A characteristic polynomial for the Bose–Hubbard model on a triangle

The bonds ⟨ij⟩ are 1–2, 1–3, 2–3. N bosons have H = −Σ t(bᵢ†bⱼ + bⱼ†bᵢ) + Σ U nᵢ(nᵢ − 1)/2. Enclose the lowest eigenvalue E₀ for
  (a) N = 4; t = 2; U = 1
  (b) N = 4; t = 3; U = 2
  (c) N = 4; t = 1; U = 8

Bounds are rounded outwards (lower ones down, upper ones up). Percentages come from the rounded numbers as printed.

(a) Use the symmetric wavefunction ψ of the N positions, labelled by the sites' occupations. A hop from a site with n bosons then carries a factor n. No off-diagonal element is positive, so by Perron–Frobenius some ground state is nonnegative and has every symmetry. Up to the site permutations (1 2 3) and (1 2), the amplitudes (with their weights) are ψ₁ on 400 (3), ψ₂ on 310 (24), ψ₃ on 220 (18), ψ₄ on 211 (36). The weight w counts the configurations that share an amplitude, times N!/Π nᵢ!. H is symmetric for the squared norm Σ wψ², and ⟨H⟩ = Σ wψ(Hψ)/Σ wψ². On the amplitudes, H acts as
  (Hψ)₁ = 6ψ₁ − 16ψ₂
  (Hψ)₂ = −2ψ₁ + ψ₂ − 6ψ₃ − 6ψ₄
  (Hψ)₃ = −8ψ₂ + 2ψ₃ − 8ψ₄
  (Hψ)₄ = −4ψ₂ − 4ψ₃ − 7ψ₄
The sums of the principal minors, size by size, are 6 + 1 + 2 − 7 = 2; −26 + 12 − 42 − 46 − 31 − 46 = −179; −340 + 38 − 276 − 142 = −720; 620. So q(x) = det(x − H) = x⁴ − 2x³ − 179x² + 720x + 620.

Expand about a whole number just below the spectrum: q(−15 + u) = u⁴ − 62u³ + 1261u² − 8760u + 6920. The roots u are real because H is Hermitian, and positive because the signs alternate. With cₖ the coefficient of uᵏ, Σ 1/u = −c₁/c₀ and Σ 1/u² = (c₁² − 2c₀c₂)/c₀², and each sum exceeds the term of the lowest root. Σ 1/u = 219/173 gives E₀ ≥ −14.2101 (Newton's step), and Σ 1/u² = (8760² − 2·6920·1261)/6920² gives E₀ ≥ −15 + 6920/√59285360 ≥ −14.1013. The quotient of the sums is a weighted mean of the roots, so E₀ ≤ −15 + 8760·6920/59285360 ≤ −13.9775. The trial state ψ = (6, 8, 8, 9) has Hψ = (−92, −106, −120, −127) and ⟨H⟩ = (−1656 − 20352 − 17280 − 41148)/(108 + 1536 + 1152 + 2916) = −6703/476 ≤ −14.0819.

Hence −14.1013 ≤ E₀ ≤ −14.0819, a gap of 0.13% of the trial energy's depth below the best unsymmetrized configuration (at 1). Numerically (uncertified) E₀ ≈ −14.0981, so the upper bound has 84% of the slack.

(b) Now
  (Hψ)₁ = 12ψ₁ − 24ψ₂
  (Hψ)₂ = −3ψ₁ + 3ψ₂ − 9ψ₃ − 9ψ₄
  (Hψ)₃ = −12ψ₂ + 4ψ₃ − 12ψ₄
  (Hψ)₄ = −6ψ₂ − 6ψ₃ − 10ψ₄
The minors add to 12 + 3 + 4 − 10 = 9; −36 + 48 − 120 − 96 − 84 − 112 = −400; −1440 − 288 − 1344 − 768 = −3840; −1152. So q(x) = x⁴ − 9x³ − 400x² + 3840x − 1152.

Now q(−21 + u) = u⁴ − 93u³ + 2813u² − 28311u + 19638. Σ 1/u = 9437/6546 gives E₀ ≥ −20.3064, and Σ 1/u² = (28311² − 2·19638·2813)/19638² gives E₀ ≥ −21 + 19638/√691029333 ≥ −20.2530. Their quotient gives E₀ ≤ −21 + 28311·19638/691029333 ≤ −20.1954. The trial state ψ = (5, 7, 8, 9) has Hψ = (−108, −147, −160, −180) and ⟨H⟩ = (−1620 − 24696 − 23040 − 58320)/(75 + 1176 + 1152 + 2916) = −3988/197 ≤ −20.2436.

Hence −20.2530 ≤ E₀ ≤ −20.2436, a gap of 0.042% of the trial energy's depth below the best unsymmetrized configuration (at 2). Numerically E₀ ≈ −20.25214, so the upper bound has 91% of the slack.

(c) Now
  (Hψ)₁ = 48ψ₁ − 8ψ₂
  (Hψ)₂ = −ψ₁ + 23ψ₂ − 3ψ₃ − 3ψ₄
  (Hψ)₃ = −4ψ₂ + 16ψ₃ − 4ψ₄
  (Hψ)₄ = −2ψ₂ − 2ψ₃ + 4ψ₄
The minors add to 48 + 23 + 16 + 4 = 91; 1096 + 768 + 192 + 356 + 86 + 56 = 2554; 16960 + 4096 + 2688 + 1096 = 24840; 52160. So q(x) = x⁴ − 91x³ + 2554x² − 24840x + 52160.

Now q(2 + u) = u⁴ − 83u³ + 2032u² − 15684u + 11984. Σ 1/u = 3921/2996 gives E₀ ≥ 2.7640, and Σ 1/u² = (15684² − 2·11984·2032)/11984² gives E₀ ≥ 2 + 11984/√197284880 ≥ 2.8532. Their quotient gives E₀ ≤ 2 + 15684·11984/197284880 ≤ 2.9528. The trial state ψ = (0, 1, 2, 5) has Hψ = (−8, 2, 8, 14) and ⟨H⟩ = (48 + 288 + 2520)/(24 + 72 + 900) = 238/83 ≤ 2.8675.

Hence 2.8532 ≤ E₀ ≤ 2.8675, a gap of 0.28% of the trial energy's depth below the best unsymmetrized configuration (at 8). Numerically E₀ ≈ 2.8557, so the upper bound has 83% of the slack.